Temple and Schur bounds for Fe₅ as a square pyramid

All 5 sites are Fe³⁺ (s = 5/2). H = Σ J Sᵢ·Sⱼ over 8 bonds (model values, cm⁻¹):
J = 20 on 1–2, 1–4, 2–3, 3–4
J = 12 on 4–5
J = 10 on 1–5, 2–5, 3–5
Bound E(S), the lowest energy of total spin S, and find the ground state's spin.

Bounds are rounded outwards (lower ones down, upper ones up), and the squared elements w and the terms of Schur's sum are rounded up. Errors and differences come from the printed numbers.

With S(…) summing spins, H is H₀ = 20 S(1,3)·S(2,4) + 10 S(1,2,3,4)·S₅ plus V = 2 S₄·S₅. If S(1,3), S(2,4) and S(1,2,3,4) have spins a, b and c, H₀ has Kambe's levels ε = −10 a(a+1) − 10 b(b+1) + 5 c(c+1) + 5 S(S+1) − 43.75. Also 2 S₄·S₅ ≥ −2×(5/2)×(5/2 + 1) = −17.5.

By Weyl, a sector's nth level is at least its nth ε − 17.5; ρ is this bound for n = 2. Its first Kambe state has ⟨H⟩ = η ≥ E, where each bond of V adds J × projection factors × the dot product of the groups it joins. V's squared elements w to other states follow from 6j symbols, and only nonzero ones are listed. Temple gives E ≥ η − Σw/(ρ − η) if η < ρ. The Schur complement gives E ≥ L if L < ρ and Σ w/(ε − 17.5 − L) ≤ η − L.

S = 3/2, 84 multiplets: (a, b, c) = (5, 5, 1) at ε = −615, (5, 5, 2) at −595, (5, 5, 3) at −565, (5, 5, 4) at −525, …
  η = −615 + 2×(1/4)×(−7/2) = −616.75, and ρ = −612.5.
  To (5, 5, 2) at −595: w = 2²×2457/320 < 30.72
  To (5, 4, 1) at −515: w = 2²×147/32 = 18.375
  To (5, 4, 2) at −495: w = 2²×63/80 = 3.15
  Temple: E ≥ −616.75 − 52.245/4.25 ≥ −629.05.
  Schur: L = −620.73 works, as 30.72/8.23 + 18.375/88.23 + 3.15/108.23 ≤ 3.733 + 0.209 + 0.03 = 3.972 ≤ 3.98.

S = 1/2, 45 multiplets: (a, b, c) = (5, 5, 2) at ε = −610, (5, 5, 3) at −580, (4, 5, 2) at −510, (5, 4, 2) at −510, …
  η = −610 + 2×(1/4)×(−7) = −613.5, and ρ = −597.5.
  To (5, 5, 3) at −580: w = 2²×7/4 = 7
  To (5, 4, 2) at −510: w = 2²×637/108 < 23.6
  To (5, 4, 3) at −480: w = 2²×7/54 < 0.5186
  Temple: E ≥ −613.5 − 31.1186/16 ≥ −615.45.
  Schur: L = −614.2 works, as 7/16.7 + 23.6/86.7 + 0.5186/116.7 ≤ 0.42 + 0.273 + 0.005 = 0.698 ≤ 0.7.

S = 5/2, 111 multiplets: (a, b, c) = (5, 5, 0) at ε = −600, (5, 5, 1) at −590, (5, 5, 2) at −570, (5, 5, 3) at −540, …
  η = −600 + 0 = −600, and ρ = −607.5.
  To (5, 5, 1) at −590: w = 2²×175/8 = 87.5
  To (5, 4, 1) at −490: w = 2²×175/48 < 14.59
  Temple fails, as η ≥ ρ.
  Schur: L = −613.88 works, as 87.5/6.38 + 14.59/106.38 ≤ 13.715 + 0.138 = 13.853 ≤ 13.88.

Diagonalization certifies −618.47684 ≤ E(3/2) ≤ −618.47683. Errors from that upper end, relative to η − E ≈ −616.75 + 618.47683 = 1.72683, with Schur and Ritz keeping the lowest Kambe states exactly:
  Weyl: ≥ −632.5 (812%)
  Temple: ≥ −629.05 (612%)
  1 state: ≥ −620.73 (130%), ≤ −616.75 (100%)
  2 states: ≥ −618.531 (3.1%), ≤ −618.24 (14%)
  3 states: ≥ −618.516 (2.3%), ≤ −618.28 (11%)
  6 states: ≥ −618.488 (0.65%), ≤ −618.410 (3.9%)
  10 states: ≥ −618.47687 (<0.01%), ≤ −618.47654 (0.017%)
With the true second level, about −597.29, in place of ρ, Temple's formula would give −616.75 − 52.245/19.46 ≈ −619.43, an error of 55%.

For other spins Weyl gives E(7/2) ≥ −572.5 from (5, 5, 1), E(9/2) ≥ −507.5 from (5, 5, 2), E(11/2) ≥ −422.5 from (5, 5, 3), and no less for the rest. So S = 3/2 is lowest, by between −614.2 + 618.47683 = 4.27683 and −613.5 + 618.47684 = 4.97684 cm⁻¹.